Choosing moments to bound the energy of a seven-site cluster with 11 bonds in the Hubbard model

The seven sites have one orbital each, and the 11 bonds are 1–2–3–4–5–6, 1–5, 2–4, 2–5, 2–6, 2–7 and 4–6. The Hamiltonian is H = −t Σ hᵢⱼ + U Σ nᵢ↑nᵢ↓, where hᵢⱼ = Σσ (c†ᵢσ cⱼσ + h.c.) hops along a bond. Here t = −1 and U = 12, so energies are in units of |t|.

E₀ is the lowest energy of this finite lattice model with eight electrons. Which of nine families of constraints raise a lower bound on it most?

Bounds are rounded outwards (lower ones down, upper ones up), and in the table of candidates, shares between 1.5% and 2% are rounded down. Unless stated otherwise, gaps and percentages come from the printed numbers.

The one-electron levels are −2, −1.618, −1.145, 0, 0.476, 0.618 and 3.669, so eight free electrons close a shell below a gap of 0.476, at a total of −9.53. With the interaction, the best determinant found, with Sᶻ = 1, gives E₀ ≤ 8.761, and a Lanczos vector of spin 0 over 1225 determinants gives E₀ ≤ 7.672. Their difference, 1.089, serves as the correlation energy.

A ground state makes the matrix ⟨A†B⟩ positive semidefinite for A, B in any list of operators, and has ⟨A†(Σnᵢ − 8)⟩ = 0, so the least ⟨H⟩ under these conditions is a lower bound. The first list has 1, cᵢσ, nᵢ, nᵢ↑nᵢ↓, cᵢ↑cᵢ↓, the spins Sᵢ and their adjoints. Averaging over spin rotations and the symmetry (1↔3, 4↔5) leaves 99 unknown moments, and the bound is 2.477. No state has the optimal moments found. They make site 7 empty, single and double with probabilities p₀ = 0.000, p₁ = 1.000 and p₂ = 0.000, for which Cauchy–Schwarz limits |⟨h₂₇⟩| to √(8p₁)(√p₀ + √p₂) = 0.00, yet they have 1.29.

At site 6 the equations of motion are
  [c₆↑, H] = c₂↑ + c₄↑ + c₅↑ + 12n₆↓c₆↑,
  [n₆↓c₆↑, H] = 12n₆↓c₆↑ + (n₆↓c₂↑ − S⁻₆c₂↓ + c†₂↓c₆↑c₆↓) + (n₆↓c₄↑ − S⁻₆c₄↓ + c†₄↓c₆↑c₆↓) + (n₆↓c₅↑ − S⁻₆c₅↓ + c†₅↓c₆↑c₆↓).
They suggest some of these nine candidates, each taken together with adjoints, spin-rotated images and i ↔ j:
- Hubbard operators: nᵢ↓cᵢ↑ on the 7 sites
- bond hops: c†ᵢσ cⱼσ′ on the 11 bonds
- spin-dressed electrons: Sᶻᵢcⱼ↑ + S⁻ᵢcⱼ↓ on the 11 bonds
- pair-dressed holes: c†ⱼ↓cᵢ↑cᵢ↓ on the 11 bonds
- spin twists: Sᵢ×Sⱼ on the 11 bonds
- distant spin dressings: Sᶻᵢcₖ↑ + S⁻ᵢcₖ↓ on the 10 pairs i, k two bonds apart
- distant charge dressings: nᵢcₖ↑ on the 10 pairs i, k two bonds apart
- two-site density matrices: ρ ⪰ 0 on the 11 bonds
- stationarity conditions: ⟨[H, A†B]⟩ = 0, true of any eigenstate, for A and B of the form cᵢ↑ or nᵢ↓cᵢ↑

Each round tries every candidate left. The table gives the share of the remaining gap that it closes, and the best is kept. A row ends when its family is kept. We stop after six rounds. Figures for sets whose bounds aren't printed use unrounded values.

candidate | round 1 | round 2 | round 3 | round 4 | round 5 | round 6
Hubbard operators | 75%
bond hops | 67% | 20% | 6% | 5% | 7% | 4%
spin-dressed electrons | 0% | 61%
pair-dressed holes | 39% | 8% | 17% | 27%
spin twists | 0% | 0% | 2% | 0% | 0% | 0%
distant spin dressings | 0% | 32% | 38%
distant charge dressings | 3% | 8% | 5% | 5% | 10% | 8%
two-site density matrices | 47% | 27% | 6% | 7% | 11%
stationarity conditions | 0% | 1.5% | 0.5% | 1% | 4% | 3%

round | added | moments | largest block | seconds for the kept set | E₀ ≥ | gap/correlation energy
1 | Hubbard operators | 136 | 10 | 0.05 | 6.387 | 118%
2 | spin-dressed electrons | 333 | 23 | 0.2 | 7.172 | 46%
3 | distant spin dressings | 627 | 34 | 0.4 | 7.363 | 28%
4 | pair-dressed holes | 986 | 47 | 1.1 | 7.445 | 21%
5 | two-site density matrices | 986 | 47 | 1.3 | 7.469 | 19%
6 | distant charge dressings | 1420 | 58 | 2.4 | 7.486 | 17%

The spin-dressed electrons work together with the Hubbard operators: they raise the bound by under 0.001 in round 1, but by 0.785 in round 2. Once the Hubbard operators are in, the gain from bond hops falls from 3.468 to 0.257. Leaving one family out of the final set multiplies its gap by 8.9 (Hubbard operators), 3.5 (spin-dressed electrons), 1.89 (distant spin dressings), 1.47 (pair-dressed holes), 1.10 (two-site density matrices) and 1.09 (distant charge dressings).

Here are some uncertified moments of the optima found, beside the symmetry-averaged trial state's. Spin correlations are left out where the energy needn't fix them yet.

moment | round 1 | round 2 | round 6 | trial state
⟨n₁⟩ | 1.130 | 1.113 | 1.119 | 1.111
⟨n₂⟩ | 1.255 | 1.257 | 1.289 | 1.360
⟨n₄⟩ | 1.155 | 1.179 | 1.163 | 1.144
⟨n₆⟩ | 1.116 | 1.104 | 1.093 | 1.067
⟨n₇⟩ | 1.058 | 1.055 | 1.054 | 1.064
⟨n₁↑n₁↓⟩ | 0.139 | 0.126 | 0.132 | 0.125
⟨n₂↑n₂↓⟩ | 0.280 | 0.281 | 0.312 | 0.381
⟨n₄↑n₄↓⟩ | 0.178 | 0.198 | 0.182 | 0.164
⟨n₆↑n₆↓⟩ | 0.133 | 0.120 | 0.109 | 0.082
⟨n₇↑n₇↓⟩ | 0.062 | 0.061 | 0.058 | 0.066
⟨h₁₂⟩ | −0.682 | −0.632 | −0.612 | −0.568
⟨h₁₅⟩ | −0.746 | −0.678 | −0.651 | −0.678
⟨h₂₄⟩ | −0.416 | −0.576 | −0.605 | −0.703
⟨h₂₆⟩ | −0.675 | −0.311 | −0.283 | −0.359
⟨h₂₇⟩ | −0.722 | −0.565 | −0.496 | −0.455
⟨h₄₅⟩ | −0.703 | −0.366 | −0.243 | −0.137
⟨h₄₆⟩ | −0.563 | −0.571 | −0.531 | −0.378
⟨S₁·S₂⟩ | – | −0.182 | −0.097 | −0.043
⟨S₁·S₅⟩ | – | −0.308 | −0.304 | −0.411
⟨S₂·S₄⟩ | – | −0.106 | −0.102 | −0.136
⟨S₂·S₆⟩ | – | −0.070 | −0.005 | −0.023
⟨S₂·S₇⟩ | – | −0.230 | −0.171 | −0.068
⟨S₄·S₅⟩ | – | −0.042 | 0.006 | 0.024

With the multipliers checked in interval arithmetic, the families kept give 7.486 ≤ E₀ ≤ 7.672. For other values of U, here is the bracket with the first list and Hubbard operators, and the share of it that one more family closes.

U | −8 | −2 | 1 | 2 | 4 | 8 | 16
E₀ ≤ | −35.138 | −14.858 | −7.356 | −5.438 | −2.170 | 3.087 | 12.005
E₀ ≥ | −35.977 | −15.219 | −7.535 | −5.912 | −3.095 | 1.840 | 10.746
bond hops | 10% | 13% | 11% | 16% | 18% | 20% | 19%
spin-dressed electrons | 15% | 27% | 57% | 57% | 58% | 60% | 62%
pair-dressed holes | 23% | 19% | 12% | 8% | 7% | 8% | 8%
spin twists | 0% | 0% | 0% | 0% | 0% | 0% | 0%
distant spin dressings | 3% | 24% | 50% | 41% | 33% | 31% | 32%
distant charge dressings | 7% | 25% | 16% | 11% | 7% | 7% | 10%
two-site density matrices | 4% | 2% | 1% | 4% | 8% | 18% | 34%
stationarity conditions | 0.3% | 0.3% | 0.4% | 1% | 1% | 1% | 2%